Ground-state bootstrap of three coupled Kerr oscillators with two-photon driving

Bosonic modes a, b and c have, with no cut-off on the number of quanta,
  H = a†²a² + b†²b² + 2b†b + c†²c² − c†c − 0.5(c†² + c²) + 0.25a†b†ab − (a†b†c + c†ab).
Bound its lowest eigenvalue E₀ on both sides.

Bounds, including derived ones, are rounded outwards (lower ones down, upper ones up). Widths and growth factors come from the printed numbers.

H conserves a†a − b†b. Means are taken in a ground state, averaged over all phase rotations that fix H and complex conjugation, so they are real. The equations of motion are
  [a, H] = 2a†a² + 0.25b†ab − b†c
  [b, H] = 0.25a†ab + 2b†b² − a†c + 2b
  [c, H] = 2c†c² − ab − c† − c
Stationarity, ⟨[O, H]⟩ = 0, gives
  O = c²: 4⟨c†c³⟩ − 2⟨abc⟩ − 2⟨c†c⟩ − 1 = 0
  O = c†ab: 2.25⟨a†c†a²b⟩ + 2.25⟨b†c†ab²⟩ − 2⟨c†²abc⟩ + ⟨a†b†ab⟩ − ⟨a†c†ac⟩ − ⟨b†c†bc⟩ + ⟨abc⟩ + 3.25⟨c†ab⟩ − ⟨c†c⟩ = 0
No operator lowers the ground energy, so ⟨O†[H, O]⟩ ≥ 0:
  O = a: −2⟨a†²a²⟩ − 0.25⟨a†b†ab⟩ + ⟨c†ab⟩ ≥ 0
  O = a†: 2⟨a†²a²⟩ + 0.25⟨a†b†ab⟩ − ⟨c†ab⟩ + 4⟨a†a⟩ + 0.25⟨b†b⟩ ≥ 0
  O = b: −0.25⟨a†b†ab⟩ − 2⟨b†²b²⟩ + ⟨c†ab⟩ − 2⟨b†b⟩ ≥ 0
  O = b†: 0.25⟨a†b†ab⟩ + 2⟨b†²b²⟩ − ⟨c†ab⟩ + 0.25⟨a†a⟩ + 6⟨b†b⟩ + 2 ≥ 0
  O = a†a: ⟨c†ab⟩ ≥ 0
  O = a†b: 1.75⟨a†²b†a²b⟩ − 1.75⟨a†b†²ab²⟩ + ⟨a†c†a²b⟩ − ⟨b†c†ab²⟩ + 1.5⟨a†b†ab⟩ − 1.75⟨b†²b²⟩ + 2⟨c†ab⟩ − 2⟨b†b⟩ ≥ 0

For a short certificate, H equals −2.33 + Σ v†Gv, where the positive pivots of G's Gaussian elimination show that it is a sum of squares:
  v = (c², c†c, b†b, a†a, c†², 1), G = [0.2, 0.139, 0, 0, 0, −0.405; 0.139, 0.771, 0, 0, −0.139, −1.168; 0, 0, 1, −0.995, 0, 0.5; 0, 0, −0.995, 1, 0, −0.5; 0, −0.139, 0, 0, 0.029, 0.183; −0.405, −1.168, 0.5, −0.5, 0.183, 2.272], pivots ≈ 0.20, 0.67, 1.0, 0.010, 3.5×10⁻⁴, 0.036
    v†Gv = a†²a² − 1.99a†b†ab + b†²b² + c†²c² + 2b†b − 0.5(c†² + c²) − 1.449c†c + 2.33
  v = (ab, c), G = [2.24, −1; −1, 0.449], pivots ≈ 2.2, 0.0026
    v†Gv = 2.24a†b†ab − (a†b†c + c†ab) + 0.449c†c
So E₀ ≥ −2.33.

By themselves, squares O†O with O above degree 2 add nothing, since their leading terms can't cancel. They count in the rows that impose both ⟨O†O⟩ ≥ 0 and ⟨O†[H, O]⟩ ≥ 0. The table has the least and greatest ⟨H⟩ that the constraints allow, for all O up to a degree, from exactly checked semidefinite duals. The width between them is relative to 0.778, the best upper bound's gain over the best coherent state, whose energy is about −1.059.

constraints | free moments | lower | upper | width | seconds
squares only | 17 | −2.278 | none | — | 0.1
both, degree 2 | 33 | −2.270 | −0.449 | 2.3 | 0.3
both, degree 3 | 82 | −1.910 | −1.460 | 0.58 | 1
both, degree 4 | 162 | −1.8372259 | −1.774 | 0.081 | 10

A trial state with 18 oscillator states a mode gives E₀ ≤ −1.8372215. With constraints left out at degree 3, each bound's distance from the opposite end of the best interval, [−1.8372259, −1.8372215], grows by the factor in brackets:

restriction | lower | upper
O above degree 2 only annihilates | −2.227 (×5.4) | −0.860 (×2.6)
O above degree 2 has at most one creation operator | −1.964 (×1.7) | −1.262 (×1.5)
no O above degree 2 mixes modes | −2.212 (×5.1) | −0.992 (×2.2)
⟨O†[H, O]⟩ ≥ 0 only to degree 2, stationarity kept | −1.923 (×1.2) | −1.336 (×1.3)
⟨O†O⟩ only to degree 2 | −2.264 (×5.9) | −0.981 (×2.3)

With ⟨H⟩ at most the trial state's energy, the constraints bound other means, beside uncertified values.

mean of | certified at degree 3 | an optimum with squares only
a†a | [0.18, 1.15] | 0.72
b†b | [0.09, 0.24] | 0.20
c†c | [1.23, 1.61] | 1.52
a†²a² | [0.01, 0.29] | 0.014
a†b†ab | [0.16, 0.31] | 0.34

The best coherent state, rounded to a = 0.5, b = −0.2 and c = −1, gives E₀ ≤ −1.053. On the Fock states |1, 0, 1⟩, |1, 0, 3⟩, |1, 0, 5⟩, |2, 1, 0⟩, |2, 1, 2⟩,
  H = [−1, −0.5√6, 0, −√2, 0; −0.5√6, 3, −√5, 0, −√6; 0, −√5, 15, 0, 0; −√2, 0, 0, 4.5, −0.5√2; 0, −√6, 0, −0.5√2, 4.5],
and the vector (1, 0.36, 0.05, 0.24, 0.17) gives E₀ ≤ −1.791. The ratio ⟨a†²a²⟩/⟨a†a⟩² is in [0.007, 9.0], which doesn't decide between bunching and antibunching.